Testing whether energies add for a linear rotor in an axial field

(a) A linear rotor has H = L² + V with V = −cos²θ − 16 cos⁴θ, in units of its rotational constant. E₀ is its lowest energy. The ground state has no node, so work among functions of θ alone. Here ∇²ψ = ψ″ + ψ′ cot θ, with weight sin θ. With c = cos θ ∈ [−1, 1], V = −16c⁴ − c². Let e₁ and e₂ be the corresponding energies with V replaced by V₁ = −c² and by V₂ = −16c⁴. Prove or refute the claim E₀ ≥ e₁ + e₂.
(b) As in (a), with V = −2 cos²θ − 16 cos⁴θ (which becomes −16c⁴ − 2c²), V₁ = −16c⁴ and V₂ = −2c².
(c) As in (a), with V = −6 cos²θ − 16 cos⁴θ (which becomes −16c⁴ − 6c²), V₁ = −16c⁴ and V₂ = −6c².

Bounds are rounded outwards (lower ones down, upper ones up). Percentages and bounds on e₁ + e₂ come from the rounded numbers as printed.

(a) Adding the two Hamiltonians counts the kinetic energy twice, so the claim is not automatic. For real W(θ), integrating ‖ψ′ + Wψ‖² by parts gives H = A†A + U, with A = d/dθ + W and U = V + div W − W², where div W = W′ + W cot θ. As A†A ≥ 0, H ≥ inf U, and a number lies under U if the difference can be written with no negative term.

For V₁. With W = ac sin θ, U = a²c⁴ + (−a² + 3a − 1)c² − a, and inf U is largest near a = 0.342. For W = (c/3) sin θ,
  div W = c² − 1/3 and W² = c²/9 − c⁴/9
  U = c⁴/9 − c²/9 − 1/3
  U + 13/36 = c⁴/9 − c²/9 + 1/36 = (1/9)(c² − 1/2)² ≥ 0
so e₁ ≥ −13/36 > −0.37.

For V₂. With W = (bc³ + ac) sin θ, U = b²c⁸ + (2ab − b²)c⁶ + (a² − 2ab + 5b − 16)c⁴ + (−a² + 3a − 3b)c² − a, and inf U is largest near a = 5.02 and b = −0.537. For W = (5c − c³/2) sin θ,
  div W = −5c⁴/2 + 33c²/2 − 5 and W² = −c⁸/4 + 21c⁶/4 − 30c⁴ + 25c²
  U = c⁸/4 − 21c⁶/4 + 23c⁴/2 − 17c²/2 − 5
  U + 707/100 = (c² − 3/5)²[(1 − c²)(47/10 − c²/4) + 77/1200] + (847/1200)(c² − 39/55)² ≥ 0
so e₂ ≥ −707/100 = −7.07.

For V. Take ψ = 1 + 11c⁴, so that ψ′ = −44c³ sin θ. Averaging over the normalized measure, ⟨cⁿ⁺²⟩/⟨cⁿ⟩ = (n + 1)/(n + 3) and odd moments vanish, so ⟨c²⟩ = 1/3, ⟨c⁴⟩ = 1/5, ⟨c⁶⟩ = 1/7, ⟨c⁸⟩ = 1/9, ⟨c¹⁰⟩ = 1/11 and ⟨c¹²⟩ = 1/13. Then
  norm = ⟨121c⁸ + 22c⁴ + 1⟩ = 121/9 + 22/5 + 1 = 848/45
  kinetic = ⟨−1936c⁸ + 1936c⁶⟩ = −1936/9 + 1936/7 = 3872/63
  potential = ⟨−1936c¹² − 121c¹⁰ − 352c⁸ − 22c⁶ − 16c⁴ − c²⟩ = −1936/13 − 11 − 352/9 − 22/7 − 16/5 − 1/3 = −842384/4095
and E₀ ≤ (3872/63 − 842384/4095)/(848/45) = −36919/4823 < −7.65.

So E₀ ≤ −7.65 < −7.44 ≤ e₁ + e₂, and the claim is false. Numerically (uncertified) e₁ ≈ −0.349, e₂ ≈ −6.944 and E₀ ≈ −7.709, so the sum is off by 4.5% of the zero-point energy (9.29).

(b) For V₁. With W = ac sin θ, U = (a² − 16)c⁴ + (3a − a²)c² − a, and inf U is largest near a = 4.49. For W = (9c/2) sin θ,
  div W = 27c²/2 − 9/2 and W² = 81c²/4 − 81c⁴/4
  U = 17c⁴/4 − 27c²/4 − 9/2
  U + 36/5 = 17c⁴/4 − 27c²/4 + 27/10 = (135/32)(c² − 4/5)² + c⁴/32 ≥ 0
so e₁ ≥ −36/5 = −7.2.

For V₂. With W = ac sin θ, U = a²c⁴ + (−a² + 3a − 2)c² − a, and inf U is largest near a = 0.684. For W = (2c/3) sin θ,
  div W = 2c² − 2/3 and W² = 4c²/9 − 4c⁴/9
  U = 4c⁴/9 − 4c²/9 − 2/3
  U + 7/9 = 4c⁴/9 − 4c²/9 + 1/9 = (4/9)(c² − 1/2)² ≥ 0
so e₂ ≥ −7/9 > −0.78.

For V. Take ψ = 1 + c² + 13c⁴, so that ψ′ = (−52c³ − 2c) sin θ. Averaging over the normalized measure, ⟨cⁿ⁺²⟩/⟨cⁿ⟩ = (n + 1)/(n + 3) and odd moments vanish, so ⟨c²⟩ = 1/3, ⟨c⁴⟩ = 1/5, ⟨c⁶⟩ = 1/7, ⟨c⁸⟩ = 1/9, ⟨c¹⁰⟩ = 1/11 and ⟨c¹²⟩ = 1/13. Then
  norm = ⟨169c⁸ + 26c⁶ + 27c⁴ + 2c² + 1⟩ = 169/9 + 26/7 + 27/5 + 2/3 + 1 = 9311/315
  kinetic = ⟨−2704c⁸ + 2496c⁶ + 204c⁴ + 4c²⟩ = −2704/9 + 2496/7 + 204/5 + 4/3 = 30952/315
  potential = ⟨−2704c¹² − 754c¹⁰ − 484c⁸ − 86c⁶ − 20c⁴ − 2c²⟩ = −208 − 754/11 − 484/9 − 86/7 − 4 − 2/3 = −240662/693
and E₀ ≤ (30952/315 − 240662/693)/(9311/315) < −8.42.

So E₀ ≤ −8.42 < −7.98 ≤ e₁ + e₂, and the claim is false. Numerically (uncertified) e₁ ≈ −6.944, e₂ ≈ −0.729 and E₀ ≈ −8.484, so the sum is off by 8.5% of the zero-point energy (9.52).

(c) For V₁. With W = ac sin θ, U = (a² − 16)c⁴ + (3a − a²)c² − a, and inf U is largest near a = 4.49. For W = (9c/2) sin θ,
  div W = 27c²/2 − 9/2 and W² = 81c²/4 − 81c⁴/4
  U = 17c⁴/4 − 27c²/4 − 9/2
  U + 36/5 = 17c⁴/4 − 27c²/4 + 27/10 = (135/32)(c² − 4/5)² + c⁴/32 ≥ 0
so e₁ ≥ −36/5 = −7.2.

For V₂. With W = ac sin θ, U = a²c⁴ + (−a² + 3a − 6)c² − a, and inf U is largest near a = 1.77. For W = 2c sin θ,
  div W = 6c² − 2 and W² = 4c² − 4c⁴
  U = 4c⁴ − 4c² − 2
  U + 3 = 4c⁴ − 4c² + 1 = 4(c² − 1/2)² ≥ 0
so e₂ ≥ −3.

For V. Take ψ = 1 − c²/2 + 39c⁴/2, so that ψ′ = (c − 78c³) sin θ. Averaging over the normalized measure, ⟨cⁿ⁺²⟩/⟨cⁿ⟩ = (n + 1)/(n + 3) and odd moments vanish, so ⟨c²⟩ = 1/3, ⟨c⁴⟩ = 1/5, ⟨c⁶⟩ = 1/7, ⟨c⁸⟩ = 1/9, ⟨c¹⁰⟩ = 1/11 and ⟨c¹²⟩ = 1/13. Then
  norm = ⟨1521c⁸/4 − 39c⁶/2 + 157c⁴/4 − c² + 1⟩ = 169/4 − 39/14 + 157/20 − 1/3 + 1 = 5038/105
  kinetic = ⟨−6084c⁸ + 6240c⁶ − 157c⁴ + c²⟩ = −676 + 6240/7 − 157/5 + 1/3 = 19358/105
  potential = ⟨−6084c¹² − 3939c¹⁰/2 − 511c⁸ − 439c⁶/2 − 10c⁴ − 6c²⟩ = −468 − 3939/22 − 511/9 − 439/14 − 2 − 2 = −512252/693
and E₀ ≤ (19358/105 − 512252/693)/(5038/105) < −11.56.

So E₀ ≤ −11.56 < −10.20 ≤ e₁ + e₂, and the claim is false. Numerically (uncertified) e₁ ≈ −6.944, e₂ ≈ −2.600 and E₀ ≈ −11.652, so the sum is off by 20% of the zero-point energy (10.3).